# Ruling out fractional charges with products of consecutive integers: 9 electrons in 8 orbitals of the radical [CH2]CCN

The radical C₃H₈N (SMILES [CH2]CCN, with its heavy atoms numbered from the left). Bond lengths in Å: C2–C3 1.57; C3–N 1.44; N–H11 1.01. We keep 9 electrons in 8 atom-centred combinations of ROHF/6-31G orbitals of the doublet, and freeze the other 24. They are 1 = sp(N→H11), 2 = s(H11), 3 = sp(C2→C3), 4 = sp(C3→C2), 5 = sp(N), 6 = sp(C3→N), 7 = sp(N→C3), 8 = p(C1). Only h_pp and the Coulomb integrals (pp|qq) are kept, with the mean field of the other repulsion integrals included in h.

H = Σ h_pq E_pq + ½ Σ (pq|rs) (E_pq E_rs − δ_qr E_ps), where E_pq = a†_p↑ a_q↑ + a†_p↓ a_q↓. It is defined by these rounded integrals, in units of 5 millihartree, with h_pq = h_qp and (pq|rs) = (qp|rs) = (rs|pq). Any others are zero.
h11 = −874, h22 = −578, h33 = −532, h44 = −655, h55 = −787, h66 = −709, h77 = −891, h88 = −349
(11|11) = 187, (11|22) = 104, (11|33) = 45, (11|44) = 62, (11|55) = 132, (11|66) = 79, (11|77) = 149, (11|88) = 27, (22|22) = 160, (22|33) = 40, (22|44) = 48, (22|55) = 76, (22|66) = 55, (22|77) = 80, (22|88) = 25, (33|33) = 157, (33|44) = 95, (33|55) = 42, (33|66) = 71, (33|77) = 50, (33|88) = 59, (44|44) = 158, (44|55) = 59, (44|66) = 129, (44|77) = 76, (44|88) = 44, (55|55) = 144, (55|66) = 74, (55|77) = 131, (55|88) = 26, (66|66) = 157, (66|77) = 103, (66|88) = 38, (77|77) = 186, (77|88) = 29, (88|88) = 113

Proved bounds with decimals are rounded down, and the gaps between bounds come from the printed numbers. Means, estimates and other approximate numbers below are rounded one at a time, so a list of them can miss its exact total in the last digit, and one that shows as zero may just be small. The bounds and gains that are used to compare choices come from unrounded coefficients, so a proof with rounded ones can differ from them. Choices that are combined are tuned again together, so their gains do not simply add.

With no hopping, H depends only on the occupations n_p, which are 0, 1 or 2 and add up to 9:
H = Σ h_pp n_p + ½ Σ (pp|pp) n_p (n_p − 1) + Σ_{p<q} (pp|qq) n_p n_q.
Its lowest value E belongs to the best way of assigning whole electrons to the atoms' orbitals. Finding that is hard in general, and a lower bound that is to stay tight as a real molecule's bonds are pulled apart has to solve a problem of this type. The aim is to prove which assignment is best without listing them all.

## Letting the occupations be any real numbers

Eliminate n8 with the total, and complete the square in each of the others. The weights are all positive, and the constant that is left gives E ≥ −3545.08. All the squares vanish when every orbital has the same potential, as in electronegativity equalization, which happens at
n ≈ (1.41, 0.65, 0.99, 0.98, 1.78, 0.81, 1.28, 1.10).

## A good assignment

Rounding these so as to keep their total gives the occupations 11112111, with the energy −3530. Now try moving one electron at a time.
From 11112111, the best moves change the energy by 13 for 2 → 1, 25 for 4 → 6, 14 for 5 → 1 and 16 for 5 → 7. None of them lowers it, so E ≤ −3530.

## Using that they are integers

Any sum q of occupations, with signs, is an integer, so (q − k)(q − k − 1) ≥ 0 for every integer k. Products of any two of the n_p and 2 − n_p are nonnegative too. We may subtract positive multiples of these from H, so long as its quadratic part stays positive, and complete the squares again. A product can help only if it is negative where the bound is now reached. And if the proof is to be exact, the product must be zero for the best assignment.

So in each round we use the unrounded occupations to evaluate (q − k)(q − k − 1) for every short sum q, with the k that makes it lowest, and every product of two of the n_p and 2 − n_p. Each table below has up to ten of the negative ones, picked to favour those that are short, strongly negative, and zero for our assignment. Rounding their tuned multiples can make the quadratic part negative, so we try five choices of safety margin and number of decimals, and keep the first whose bound rounds up to the highest integer.

## Round 1

With sums of up to four occupations, there are 968 products to choose from.

| product | its value there | gain, if it alone is added (computed) |
| --- | --- | --- |
| (n1 − 1)(n1 − 2) | −0.24 | 3.9 |
| (n5 − 1)(n5 − 2) | −0.17 | 1.0 |
| (n7 − 1)(n7 − 2) | −0.20 | 1.7 |
| n2 (n2 − 1) | −0.23 | 6.6 |
| n6 (n6 − 1) | −0.16 | 0.7 |
| (n1 + n3 − 2)(n1 + n3 − 3) | −0.24 | 2.5 |
| (n1 + n8 − 2)(n1 + n8 − 3) | −0.25 | 3.7 |
| (n2 + n5 − 2)(n2 + n5 − 3) | −0.25 | 3.1 |
| (n2 + n6 − 1)(n2 + n6 − 2) | −0.25 | 3.1 |
| (n5 + n6 − 2)(n5 + n6 − 3) | −0.24 | 1.7 |

Each of these is zero for 11112111.

Tuning all the multiples together, and leaving out those that add little, subtract
14(n1 − 1)(n1 − 2) + 15(n7 − 1)(n7 − 2) + 27 n2 (n2 − 1) + 7(n2 + n6 − 1)(n2 + n6 − 2)
Completing the squares exactly then gives E ≥ −3532.96.

## Round 2

With the best multiples the quadratic part becomes flat in some directions, so the bound is now reached on a whole line or plane, and what matters is a product's mean over a distribution there. The distribution that the products so far can't rule out has means and variances of about
(1.14, 0.98, 0.98, 0.82, 1.94, 1.02, 1.10, 1.03) and (0.12, 0.02, 0.00, 0.00, 0.00, 0.01, 0.09, 0.00).

| product | its mean there | gain, if it alone is added (computed) |
| --- | --- | --- |
| n4 (n4 − 1) | −0.15 | 0.8 |
| (n1 + n7 − 2)(n1 + n7 − 3) | −0.18 | 0.9 |
| (n2 + n4 − 1)(n2 + n4 − 2) | −0.14 | 0.7 |
| (n3 + n4 − 1)(n3 + n4 − 2) | −0.16 | 1.0 |
| (n4 + n5 − 2)(n4 + n5 − 3) | −0.18 | 0.7 |
| (n4 + n6 − 1)(n4 + n6 − 2) | −0.13 | 1.1 |
| (n4 − n6 + 1)(n4 − n6) | −0.15 | 0.2 |
| (n4 − n8 + 1)(n4 − n8) | −0.16 | 0.9 |
| (n1 + n7 − n4 − 1)(n1 + n7 − n4 − 2) | −0.24 | 1.6 |
| (n3 + n4 + n5 − 3)(n3 + n4 + n5 − 4) | −0.20 | 0.9 |

Each of these is zero for 11112111.

Tuning all the multiples together, and leaving out those that add little, subtract in all
13(n1 − 1)(n1 − 2) + 12(n7 − 1)(n7 − 2) + 27 n2 (n2 − 1) + 6(n2 + n6 − 1)(n2 + n6 − 2) + 7(n1 + n7 − 2)(n1 + n7 − 3) + 8(n3 + n4 − 1)(n3 + n4 − 2) + 11(n4 + n6 − 1)(n4 + n6 − 2)
Completing the squares exactly then gives E ≥ −3530.53.

## Result

Every assignment has an integer energy, so the bound can be rounded up. That proves that E = −3530 exactly for this Hamiltonian, and that no assignment is better than 11112111. Letting the occupations be any real numbers made the first bound too low by about 75 millihartree.

# The same method for 9 electrons in 8 orbitals of the radical [CH2]CCN with its C3–N bond stretched to 1.65 Å

The radical C₃H₈N (SMILES [CH2]CCN, with its heavy atoms numbered from the left), with its C3–N bond stretched from 1.44 to 1.65 Å. Bond lengths in Å: C2–C3 1.57; N–H11 1.01. We keep 9 electrons in 8 atom-centred combinations of ROHF/6-31G orbitals of the doublet, and freeze the other 24. They are 1 = sp(N→H11), 2 = s(H11), 3 = sp(C2→C3), 4 = sp(C3→C2), 5 = sp(N), 6 = sp(C3→N), 7 = sp(N→C3), 8 = p(C1). Only h_pp and the Coulomb integrals (pp|qq) are kept, with the mean field of the other repulsion integrals included in h.

H = Σ h_pq E_pq + ½ Σ (pq|rs) (E_pq E_rs − δ_qr E_ps), where E_pq = a†_p↑ a_q↑ + a†_p↓ a_q↓. It is defined by these rounded integrals, in units of 5 millihartree, with h_pq = h_qp and (pq|rs) = (qp|rs) = (rs|pq). Any others are zero.
h11 = −853, h22 = −565, h33 = −516, h44 = −623, h55 = −770, h66 = −666, h77 = −846, h88 = −343
(11|11) = 187, (11|22) = 104, (11|33) = 42, (11|44) = 56, (11|55) = 130, (11|66) = 71, (11|77) = 145, (11|88) = 26, (22|22) = 160, (22|33) = 37, (22|44) = 44, (22|55) = 75, (22|66) = 51, (22|77) = 79, (22|88) = 24, (33|33) = 157, (33|44) = 95, (33|55) = 39, (33|66) = 70, (33|77) = 47, (33|88) = 59, (44|44) = 157, (44|55) = 53, (44|66) = 125, (44|77) = 67, (44|88) = 44, (55|55) = 145, (55|66) = 67, (55|77) = 127, (55|88) = 25, (66|66) = 148, (66|77) = 90, (66|88) = 38, (77|77) = 171, (77|88) = 28, (88|88) = 113

With no hopping, H depends only on the occupations n_p, which are 0, 1 or 2 and add up to 9:
H = Σ h_pp n_p + ½ Σ (pp|pp) n_p (n_p − 1) + Σ_{p<q} (pp|qq) n_p n_q.
Its lowest value E belongs to the best way of assigning whole electrons to the atoms' orbitals.

## Letting the occupations be any real numbers

Eliminate n8 with the total, and complete the square in each of the others. The weights are all positive, and the constant that is left gives E ≥ −3447.77. All the squares vanish when every orbital has the same potential, as in electronegativity equalization, which happens at
n ≈ (1.43, 0.62, 0.97, 0.96, 1.85, 0.89, 1.21, 1.07).

## A good assignment

Rounding these so as to keep their total gives the occupations 11112111, with the energy −3433. Now try moving one electron at a time.
From 11112111, the best moves change the energy by 10 for 2 → 1, 22 for 4 → 6, 17 for 5 → 1 and 17 for 5 → 7. None of them lowers it, so E ≤ −3433.

## Round 1

With sums of up to four occupations, there are 968 products to choose from.

| product | its value there | gain, if it alone is added (computed) |
| --- | --- | --- |
| (n1 − 1)(n1 − 2) | −0.24 | 4.2 |
| (n5 − 1)(n5 − 2) | −0.13 | 0.5 |
| (n7 − 1)(n7 − 2) | −0.17 | 0.9 |
| n2 (n2 − 1) | −0.23 | 7.6 |
| (n1 + n3 − 2)(n1 + n3 − 3) | −0.24 | 2.4 |
| (n1 + n8 − 2)(n1 + n8 − 3) | −0.25 | 3.9 |
| (n2 + n3 − 1)(n2 + n3 − 2) | −0.24 | 4.4 |
| (n2 + n4 − 1)(n2 + n4 − 2) | −0.24 | 2.5 |
| (n2 + n5 − 2)(n2 + n5 − 3) | −0.25 | 3.8 |
| (n2 + n6 − 1)(n2 + n6 − 2) | −0.25 | 3.6 |

Each of these is zero for 11112111.

Tuning all the multiples together, and leaving out those that add little, subtract
13(n1 − 1)(n1 − 2) + 10(n7 − 1)(n7 − 2) + 13 n2 (n2 − 1) + 9(n2 + n3 − 1)(n2 + n3 − 2) + 9(n2 + n4 − 1)(n2 + n4 − 2) + 9(n2 + n6 − 1)(n2 + n6 − 2)
Completing the squares exactly then gives E ≥ −3435.23.

## Round 2

With the best multiples the quadratic part becomes flat in some directions, so the bound is now reached on a whole line or plane, and what matters is a product's mean over a distribution there. The distribution that the products so far can't rule out has means and variances of about
(1.12, 0.98, 1.01, 0.87, 1.94, 1.01, 1.11, 0.95) and (0.11, 0.02, 0.00, 0.04, 0.00, 0.06, 0.10, 0.00).

| product | its mean there | gain, if it alone is added (computed) |
| --- | --- | --- |
| n4 (n4 − 1) | −0.07 | 0.3 |
| (n1 + n7 − 2)(n1 + n7 − 3) | −0.18 | 1.0 |
| (n4 + n5 − 2)(n4 + n5 − 3) | −0.12 | 0.2 |
| (n4 + n8 − 1)(n4 + n8 − 2) | −0.11 | 0.4 |
| (n4 − n7 + 1)(n4 − n7) | −0.17 | 0.4 |
| (n1 + n3 + n7 − 3)(n1 + n3 + n7 − 4) | −0.18 | 1.0 |
| (n1 + n7 − n5)(n1 + n7 − n5 − 1) | −0.21 | 0.4 |
| (n1 + n7 − n8 − 1)(n1 + n7 − n8 − 2) | −0.20 | 1.2 |
| (n2 + n4 − n7)(n2 + n4 − n7 − 1) | −0.19 | 0.8 |
| (n4 + n5 − n7 − 1)(n4 + n5 − n7 − 2) | −0.19 | 0.4 |

Each of these is zero for 11112111.

Tuning all the multiples together, and leaving out those that add little, subtract in all
12(n1 − 1)(n1 − 2) + 6(n7 − 1)(n7 − 2) + 15(n2 + n3 − 1)(n2 + n3 − 2) + 9(n2 + n4 − 1)(n2 + n4 − 2) + 9(n2 + n6 − 1)(n2 + n6 − 2) + 9(n1 + n7 − n8 − 1)(n1 + n7 − n8 − 2) + 4(n2 + n4 − n7)(n2 + n4 − n7 − 1)
Completing the squares exactly then gives E ≥ −3433.96.

## Result

Every assignment has an integer energy, so the bound can be rounded up. That proves that E = −3433 exactly for this Hamiltonian, and that no assignment is better than 11112111. Letting the occupations be any real numbers made the first bound too low by about 74 millihartree.

# The same method for 9 electrons in 8 orbitals of the radical [CH2]CCN with its C3–N bond stretched to 2.70 Å

The radical C₃H₈N (SMILES [CH2]CCN, with its heavy atoms numbered from the left), with its C3–N bond stretched from 1.44 to 2.70 Å. Bond lengths in Å: C2–C3 1.57; N–H11 1.01. We keep 9 electrons in 8 atom-centred combinations of ROHF/6-31G orbitals of the doublet, and freeze the other 24. They are 1 = sp(N→H11), 2 = s(H11), 3 = sp(C2→C3), 4 = sp(C3→C2), 5 = sp(N), 6 = sp(C3→N), 7 = p(N→C3), 8 = p(C1). Only h_pp and the Coulomb integrals (pp|qq) are kept, with the mean field of the other repulsion integrals included in h.

H = Σ h_pq E_pq + ½ Σ (pq|rs) (E_pq E_rs − δ_qr E_ps), where E_pq = a†_p↑ a_q↑ + a†_p↓ a_q↓. It is defined by these rounded integrals, in units of 5 millihartree, with h_pq = h_qp and (pq|rs) = (qp|rs) = (rs|pq). Any others are zero.
h11 = −782, h22 = −522, h33 = −458, h44 = −524, h55 = −727, h66 = −520, h77 = −713, h88 = −319
(11|11) = 187, (11|22) = 104, (11|33) = 30, (11|44) = 37, (11|55) = 128, (11|66) = 44, (11|77) = 132, (11|88) = 21, (22|22) = 160, (22|33) = 28, (22|44) = 32, (22|55) = 73, (22|66) = 36, (22|77) = 77, (22|88) = 20, (33|33) = 157, (33|44) = 95, (33|55) = 29, (33|66) = 68, (33|77) = 34, (33|88) = 59, (44|44) = 157, (44|55) = 37, (44|66) = 115, (44|77) = 43, (44|88) = 44, (55|55) = 151, (55|66) = 45, (55|77) = 118, (55|88) = 20, (66|66) = 121, (66|77) = 53, (66|88) = 38, (77|77) = 133, (77|88) = 22, (88|88) = 113

With no hopping, H depends only on the occupations n_p, which are 0, 1 or 2 and add up to 9:
H = Σ h_pp n_p + ½ Σ (pp|pp) n_p (n_p − 1) + Σ_{p<q} (pp|qq) n_p n_q.
Its lowest value E belongs to the best way of assigning whole electrons to the atoms' orbitals.

## Letting the occupations be any real numbers

Eliminate n8 with the total, and complete the square in each of the others. The weights are all positive, and the constant that is left gives E ≥ −3125.90. All the squares vanish when every orbital has the same potential, as in electronegativity equalization, which happens at
n ≈ (1.47, 0.57, 0.96, 0.84, 2.03, 1.08, 1.01, 1.04).

## A good assignment

Rounding these so as to keep their total gives the occupations 11112111, with the energy −3109. Now try moving one electron at a time.
From 11112111, the best moves change the energy by 4 for 2 → 1, 19 for 2 → 7, 14 for 4 → 6 and 13 for 7 → 1. None of them lowers it, so E ≤ −3109.

## Round 1

With sums of up to four occupations, there are 968 products to choose from.

| product | its value there | gain, if it alone is added (computed) |
| --- | --- | --- |
| (n1 − 1)(n1 − 2) | −0.25 | 5.2 |
| n2 (n2 − 1) | −0.25 | 10.0 |
| n4 (n4 − 1) | −0.13 | 0.5 |
| (n1 + n3 − 2)(n1 + n3 − 3) | −0.24 | 2.7 |
| (n1 + n5 − 3)(n1 + n5 − 4) | −0.25 | 3.5 |
| (n1 + n6 − 2)(n1 + n6 − 3) | −0.25 | 1.7 |
| (n1 + n7 − 2)(n1 + n7 − 3) | −0.25 | 3.9 |
| (n1 + n8 − 2)(n1 + n8 − 3) | −0.25 | 3.8 |
| (n2 + n3 − 1)(n2 + n3 − 2) | −0.25 | 5.9 |
| (n2 + n7 − 1)(n2 + n7 − 2) | −0.24 | 1.8 |

Each of these is zero for 11112111.

Tuning all the multiples together, and leaving out those that add little, subtract
5(n1 − 1)(n1 − 2) + 24 n2 (n2 − 1) + 9 n4 (n4 − 1) + 9(n1 + n5 − 3)(n1 + n5 − 4) + 11(n1 + n7 − 2)(n1 + n7 − 3) + 11(n2 + n3 − 1)(n2 + n3 − 2)
Completing the squares exactly then gives E ≥ −3111.28.

## Round 2

With the best multiples the quadratic part becomes flat in some directions, so the bound is now reached on a whole line or plane, and what matters is a product's mean over a distribution there. The distribution that the products so far can't rule out has means and variances of about
(1.00, 1.00, 0.99, 1.00, 2.07, 0.86, 1.13, 0.96) and (0.00, 0.00, 0.00, 0.00, 0.06, 0.01, 0.12, 0.00).

| product | its mean there | gain, if it alone is added (computed) |
| --- | --- | --- |
| n6 (n6 − 1) | −0.11 | 0.4 |
| (n1 + n6 − 1)(n1 + n6 − 2) | −0.11 | 0.1 |
| (n3 + n6 − 1)(n3 + n6 − 2) | −0.11 | 0.3 |
| (n4 + n6 − 1)(n4 + n6 − 2) | −0.12 | 0.7 |
| (n5 + n7 − 3)(n5 + n7 − 4) | −0.15 | 0.4 |
| (n5 − n6 − 1)(n5 − n6 − 2) | −0.13 | 0.2 |
| (n6 + n8 − 1)(n6 + n8 − 2) | −0.14 | 0.6 |
| (n2 + n5 + n7 − 4)(n2 + n5 + n7 − 5) | −0.15 | 0.1 |
| (n5 + n7 − n6 − 2)(n5 + n7 − n6 − 3) | −0.19 | 0.3 |
| (n5 + n7 − n8 − 2)(n5 + n7 − n8 − 3) | −0.17 | 0.4 |

Each of these is zero for 11112111.

Tuning all the multiples together, and leaving out those that add little, subtract in all
8(n1 − 1)(n1 − 2) + 27.4 n2 (n2 − 1) + 11.8 n4 (n4 − 1) + 7.9(n1 + n5 − 3)(n1 + n5 − 4) + 11(n1 + n7 − 2)(n1 + n7 − 3) + 7.8(n2 + n3 − 1)(n2 + n3 − 2) + 2.7(n3 + n6 − 1)(n3 + n6 − 2) + 2.7(n5 − n6 − 1)(n5 − n6 − 2) + 3.2(n5 + n7 − n8 − 2)(n5 + n7 − n8 − 3)
Completing the squares exactly then gives E ≥ −3110.19.

## Round 3

With the best multiples the quadratic part becomes flat in some directions, so the bound is now reached on a whole line or plane, and what matters is a product's mean over a distribution there. The distribution that the products so far can't rule out has means and variances of about
(1.13, 0.93, 0.95, 0.96, 1.99, 0.97, 1.07, 0.99) and (0.11, 0.06, 0.01, 0.04, 0.04, 0.04, 0.11, 0.00).

| product | its mean there | gain, if it alone is added (computed) |
| --- | --- | --- |
| n3 (n3 − 1) | −0.04 | 0.1 |
| (n3 + n4 − 1)(n3 + n4 − 2) | −0.06 | 0.1 |
| (n4 − n7 + 1)(n4 − n7) | −0.07 | 0.0 |
| (n1 + n5 + n7 − 4)(n1 + n5 + n7 − 5) | −0.11 | 1.1 |
| (n1 + n7 − n4 − 1)(n1 + n7 − n4 − 2) | −0.11 | 0.1 |
| (n3 + n4 + n6 − 2)(n3 + n4 + n6 − 3) | −0.09 | 0.5 |
| (n1 + n2 + n7 − n4 − 2)(n1 + n2 + n7 − n4 − 3) | −0.14 | 0.1 |
| (n1 + n5 + n7 − n4 − 3)(n1 + n5 + n7 − n4 − 4) | −0.15 | 0.5 |
| (n1 + n5 + n7 − n8 − 3)(n1 + n5 + n7 − n8 − 4) | −0.14 | 0.5 |
| (n1 + n7 − n4 − n8)(n1 + n7 − n4 − n8 − 1) | −0.14 | 0.1 |

Each of these is zero for 11112111.

Tuning all the multiples together, and leaving out those that add little, subtract in all
14(n1 − 1)(n1 − 2) + 26 n2 (n2 − 1) + 10 n4 (n4 − 1) + 9(n2 + n3 − 1)(n2 + n3 − 2) + 17(n3 + n4 + n6 − 2)(n3 + n4 + n6 − 3) + 15(n1 + n5 + n7 − n8 − 3)(n1 + n5 + n7 − n8 − 4)
Completing the squares exactly then gives E ≥ −3109.25.

## Result

Every assignment has an integer energy, so the bound can be rounded up. That proves that E = −3109 exactly for this Hamiltonian, and that no assignment is better than 11112111. Letting the occupations be any real numbers made the first bound too low by about 85 millihartree.